Delsarte–Yudin and Cohn–Woo three-point bounds for 44 particles on the sphere S¹⁴ with the exponential repulsion exp(−1.5r)

N = 44 classical particles lie on the unit sphere in ℝ¹⁵, and r is the chord between two. The energy E sums exp(−1.5r) over all 946 pairs, and E₀ is its minimum.

Bounds are rounded outwards (lower ones down, upper ones up). The percentages that pairs and triples leave or close come from the printed bounds.

Write exp(−1.5r) as f(t), with t = x·y = 1 − r²/2. The zonal polynomials of S¹⁴ are P₁ = t, P₂ = (15t² − 1)/14, P₃ = (17t³ − 3t)/14, P₄ = (323t⁴ − 102t² + 3)/224, … By the addition theorem, each structure factor S_k = 1 + (1/22) Σ_pairs P_k(t) is a sum of squares. For h = Σ c_k P_k,
E = 968 c₀ − 22 h(1) + Σ_pairs (f − h) + 22 Σ_(k≥1) c_k S_k,
so E₀ ≥ 968 c₀ − 22 h(1) if h ≤ f and c₁, c₂, … ≥ 0.

Where should h touch f? The uniform moments are ⟨t^j⟩ = 0, 1/15, 0, 1/85, … If S₁ to S_m vanished, a particle's 43 partners would have Σ t^j = 44⟨t^j⟩ − 1 = −1, 29/15, −1, −41/85, … up to j = m. Rule m, the Gauss or Radau quadrature for these sums, puts w partners at each root t of a polynomial. As f's derivatives are nonnegative, its Hermite interpolant there is an h ≤ f. Each has c_k ≥ 0, and proves E₀ ≥ 22 Σ w f. The last column is the rule's own 1 + Σ w P_(m+1)(t), which no real configuration can make negative. All entries are calculated from the unrounded t and w.
m | polynomial | t (w) | f(t) | lower bound | S_(m+1)
1 | 43t + 1 | −0.023 (43) | 0.1170 | 110.65 | −2.0
2 | (t + 1)(45t − 1) | −1 (1.91), 0.022 (41.09) | 0.04979, 0.1227 | 113.049 | −1.1
3 | 30t² + 15t − 1 | −0.560 (5.75), 0.060 (37.25) | 0.07071, 0.1278 | 113.686 | 1.5
At m = 4, the rule has a root outside (−1, 1). Rule 3 has S₅ = 1.2, S₆ = 0.81, S₇ = 0.98, S₈ = 1.0, S₉ = 1.0, and nothing negative up to k = 16, so by duality those degrees add nothing.

For an explicit h of degree 3, round the nodes to −0.6, −0.6, 0.1, 0.1 (doubled where h is tangent). Calculated unrounded and shown to 6 decimals, f's divided differences are
order 0: 0.068339, 0.068339, 0.133659, 0.133659
order 1: 0.057304, 0.093315, 0.149436
order 2: 0.051445, 0.080172
order 3: 0.041038
h = 0.068339 + 0.057304(t + 0.6) + 0.051445(t + 0.6)² + 0.041038(t + 0.6)²(t − 0.1)
= 0.119764 + 0.128887t + 0.096587t² + 0.041038t³
= 0.126203 + 0.136129 P₁ + 0.090148 P₂ + 0.033796 P₃.
Here f − h = (t + 0.6)²(t − 0.1)² f⁽⁴⁾(ξ)/24 ≥ 0, h(1) = 0.38628 and E₀ ≥ 113.66.

Could real particles follow rule 3? Call its shells A, B. The polynomials ℓ_a = Σ ℓ_ak P_k that are 1 on shell a and 0 on the others are 0.0962 − 1.6151 P₁, 0.9038 + 1.6151 P₁. Sums of their products would be uniform averages, so a pair in shell c, at t, would carry 44 Σ ℓ_ak ℓ_bk P_k(t)/n_k − ℓ_a(1)δ_bc − ℓ_b(1)δ_ac triangles with the other sides a and b, where n_k = 1, 15 counts harmonics. The table uses the unrounded t and ℓ.
ab on c | Gram determinant | count
AA on A | −0.29 | −0.837
AB on A | 0.408 | 5.589
BB on A | 0.676 | 31.659
AA on B | 0.408 | 0.863
AB on B | 0.676 | 4.889
BB on B | 0.99 | 31.358
The count is negative for AA on A. About one particle, each of its B partners would see others at azimuthal cosines −0.565 (×4.889), 0.056 (×31.358), so (from the unrounded values) their structure factors on S¹³ would start 0, 0, 0.15, 1.48, 1.21, 0.81.

For three distinct particles x, y, z let u = x·y, v = x·z, p = y·z − uv and q = (1 − u²)(1 − v²). The zonal polynomials of the azimuths about x become Q₀ = 1, Q₁ = p, Q₂ = (14p² − q)/13, Q₃ = (16p³ − 3pq)/13, Q₄ = (96p⁴ − 32p²q + q²)/65, Q₅ = (24p⁵ − 12p³q + pq²)/13, … Averaged over triples, M_k[i, j] = 42⟨u^i v^j Q_k⟩ + ⟨u^(i+j) (1 − u²)^k⟩ is positive semidefinite, by the same addition theorem, and the Gram determinant requires q ≥ p². A semidefinite program adds this up to total degree D, and interval arithmetic verifies its bound.
D | moments | nearest shells t (w) with w > 0.06, uncertified | lower bound | seconds
6 | 22 | −1 (0.1), −0.55 (5.5), 0.01 (12.1), 0.08 (25.3) | 113.705 | 0.1
8 | 40 | −0.66 (3.2), −0.25 (5.1), 0.07 (34.5), 0.43 (0.2) | 113.7836 | 0.4
10 | 66 | −1 (0.1), −0.67 (3.1), −0.28 (1.7), −0.01 (27.4), 0.17 (10.8) | 113.8053 | 0.7
12 | 101 | −1 (0.1), −0.65 (3.6), −4×10⁻⁵ (33), 0.23 (6.3) | 113.8132 | 1.8
14 | 146 | −1 (0.1), −0.65 (3.6), 0 (33), 0.23 (6.3) | 113.8133 | 5.8
16 | 203 | −1 (0.1), −0.65 (3.6), 0 (33), 0.23 (6.3) | no gain | 9.5

The best of 1000 numerical descents has, numerically, 2 kinds of site (32 + 12). Its pairs lie at t = −0.786 (×32), −0.746 (×12), −0.507 (×12), −0.458 (×16), −0.090 (×192), 0 (×384), 0.014 (×6), 0.090 (×192), 0.239 (×12), 0.244 (×32), 0.254 (×24), 0.271 (×32), where f = 0.05870, 0.06060, 0.07396, 0.07719, 0.1091, 0.1199, 0.1217, 0.1322, 0.1572, 0.1582, 0.1600, 0.1635 (at the unrounded t). Its verified energy gives 113.8133 ≤ E₀ ≤ 113.8525. Random positions average 120.405, so the correlation energy (the amount that the upper bound saves) is 6.553. Pairs alone leave 2.5% of the correlation energy. Triples close 11.4% of that at D = 6, 58.6% at D = 8, 71.7% at D = 10, 76.4% at D = 12, 76.5% at D = 14 and 76.5% at D = 16, leaving 0.60%.

At D = 8 the gain over pairs (uncertified) falls to 52% without M₀, 18% without M₁ and 51% without M₂. It stays above 95% without any one of q ≥ p², M₃ and M₄. At D = 14, S₁ to S₅ are 0, 0.0021, 0, 1.8, 0.91 in the relaxed optimum (where 0 means under 10⁻⁴) and 0, 0.00080, 0, 1.9, 0.73 in the trial. On the trial, the certificate's slack comes from penalized triangles (67%), pairs off the contacts (17%), M₃ (10%) and smaller terms (6%). No pair's slack can exceed the gap, so interval bounds on it show that a ground state has every r ≥ 0.22.